Bounds on the magnetization of the Hubbard model on the diamond chain at n = 1

Spin-½ electrons move on an infinite one-dimensional lattice with sites A, B and C in each cell. Each cell's bonds, with the far end's cell offset in brackets, are A–B, A–C, B–A(1), C–A(1). Coordination numbers are 4 for A, and 2 for B and C.

  H = −Σ_bonds t T_ij + Σ_sites (U/2) q_i²,

with T_ij = Σ_σ (c†_iσ c_jσ + h.c.) and q_i = n_i − 1. Here t = 1 and U = 4. There is n = 1 electron per site. Let m be twice the total Sᶻ per site, and e(m) the lowest energy per site at that m. How large can m be in a ground state, with and without a field term −b m?

Bounds are rounded outwards (lower ones down, upper ones up), the lines' intercepts down and trial values Φ up; a tiny safety margin can shift even round values. Percentages come from the printed numbers, and the percentage of saturation is rounded up.

Lower bounds come from Anderson's argument. In a symmetry-averaged state equivalent terms have equal means, so one cell of H − 2bSᶻ has the same mean as any cluster operator h with the same total coefficient for each type of term. That mean is at least the lowest level of h over all particle numbers. The equivalent sites are B ~ C. The coefficients are optimized on the sites A0 B0 C0 A1, and then on A0 B0 C0 A1 B1 C1 A2 B2, there with T_ij and S_i·S_j allowed on further pairs (S_i the spin at i), in 38 s a point. Sites are named by position, so B1 is site B of cell 1. Upper bounds are from matrix-product states of bond dimension up to 56. The gap between the two is given relative to the energy 0.616 that the lowest trial state gains over uncorrelated sites, filled at random so as to minimize just the on-site terms. These have energy 0.

At m = 1/9, with sites numbered from 1 as listed, the coefficients on four sites, at b = 0.09, round to
  h = −4(T_12 + T_13 + T_24 + T_34)/4 + 2(q_1² + q_4²)/2 + 4(q_2² + q_3²)/2 − 0.18(Sᶻ_1 + Sᶻ_4)/2 − 0.36(Sᶻ_2 + Sᶻ_3)/2.
With 0, 1, 2, … electrons the lowest levels are about 6.00, 2.37, −0.61, −1.81, −2.440, −1.81, −0.61, 2.37, 6.00. The proved minimum gives e ≥ [−2.4400 + 0.09 × 1/3]/3 ≥ −0.804.

At m = 7/9, the coefficients on four sites, at b = 1.604, round to
  h = −4(T_12 + T_13 + T_24 + T_34)/4 + 2(q_1² + q_4²)/2 + 4(q_2² + q_3²)/2 − 3.208(Sᶻ_1 + Sᶻ_4)/2 − 6.416(Sᶻ_2 + Sᶻ_3)/2.
The levels are about 6.00, 1.10, −2.50, −4.30, −4.812, −4.30, −2.50, 1.10, 6.00. The proved minimum gives e ≥ [−4.8121 + 1.604 × 7/3]/3 ≥ −0.357.

The table's other lower bounds, including all those on 8 sites, come from separate certificates that are not shown. Unless stated otherwise, what follows uses the better lower bound in each row. Full polarization is m = 1. Each certificate holds at every m, as a line of slope b below e(m).
m | lower bound, 4 sites | lower bound, 8 sites | upper bound | gap | the better bound's line
0 | −0.809 | −0.650 | −0.615 | 5.7% | −0.65
1/9 | −0.804 | −0.650 | −0.615 | 5.7% | −0.65
1/3 | −0.768 | −0.649 | −0.616 | 5.4% | −0.657 + 0.022m
5/9 | −0.710 | −0.556 | −0.512 | 7.1% | −1.052 + 0.892m
2/3 | −0.535 | −0.443 | −0.413 | 4.9% | −1.18 + 1.105m
7/9 | −0.357 | −0.311 | −0.288 | 3.7% | −1.396 + 1.395m
The fully polarized state is a single product state, with e(1) = 0 exactly.

Without a field, no line may lie above a trial energy at the ground state's m. Here the state with m = 1/3 reaches −0.616, so m ≤ (−0.616 + 1.052)/0.892 ≤ 0.49. That is 49% of saturation at most. The lattice is bipartite and half filled, so Lieb's theorem gives finite periodic samples a ground state with m up to 1/3, from sublattices of 2 and 1 sites per cell. By convexity and spin reversal e(0) is the minimum, so full polarization costs at least 0.000 + 0.616 = 0.616 and at most 0.000 + 0.650 = 0.65 per site. To beat the state with m = 7/9, saturation needs b ≥ (0.000 + 0.288)/(2/9) ≥ 1.296.

In a field, m minimizes e − bm. A line a + sm and a trial value Φ of e − bm then require a + (s − b)m ≤ Φ.
  At b = 0.3 the state with m = 1/3 reaches −0.716, so m ≥ (−0.716 + 0.650)/(0 − 0.3) ≥ 0.22 and m ≤ (−0.716 + 1.052)/(0.892 − 0.3) ≤ 0.57.
  At b = 0.6 the state with m = 5/9 reaches −0.845, so m ≥ (−0.845 + 0.657)/(0.022 − 0.6) ≥ 0.32 and m ≤ (−0.845 + 1.180)/(1.105 − 0.6) ≤ 0.67.
  At b = 0.8 the state with m = 5/9 reaches −0.956, so m ≥ (−0.956 + 0.657)/(0.022 − 0.8) ≥ 0.38 and m ≤ (−0.956 + 1.180)/(1.105 − 0.8) ≤ 0.74.
  At b = 1.1 the state with m = 2/3 reaches −1.146, so m ≥ (−1.146 + 0.657)/(0.022 − 1.1) ≥ 0.45 and m ≤ (−1.146 + 1.396)/(1.395 − 1.1) ≤ 0.85.

Convexity also brackets the field that holds a given m between chords (lower limits under 0.01 are left out):
  m = 1/9: b ≤ (−0.616 + 0.650)/(2/9) ≤ 0.16
  m = 1/3: b ≤ (−0.512 + 0.649)/(2/9) ≤ 0.62
  m = 5/9: b ≥ (−0.556 + 0.616)/(2/9) ≥ 0.27 and b ≤ (−0.288 + 0.556)/(2/9) ≤ 1.21
  m = 2/3: b ≥ (−0.443 + 0.512)/(1/9) ≥ 0.62 and b ≤ (0.000 + 0.443)/(1/3) ≤ 1.33
  m = 7/9: b ≥ (−0.311 + 0.413)/(1/9) ≥ 0.91 and b ≤ (0.000 + 0.311)/(2/9) ≤ 1.40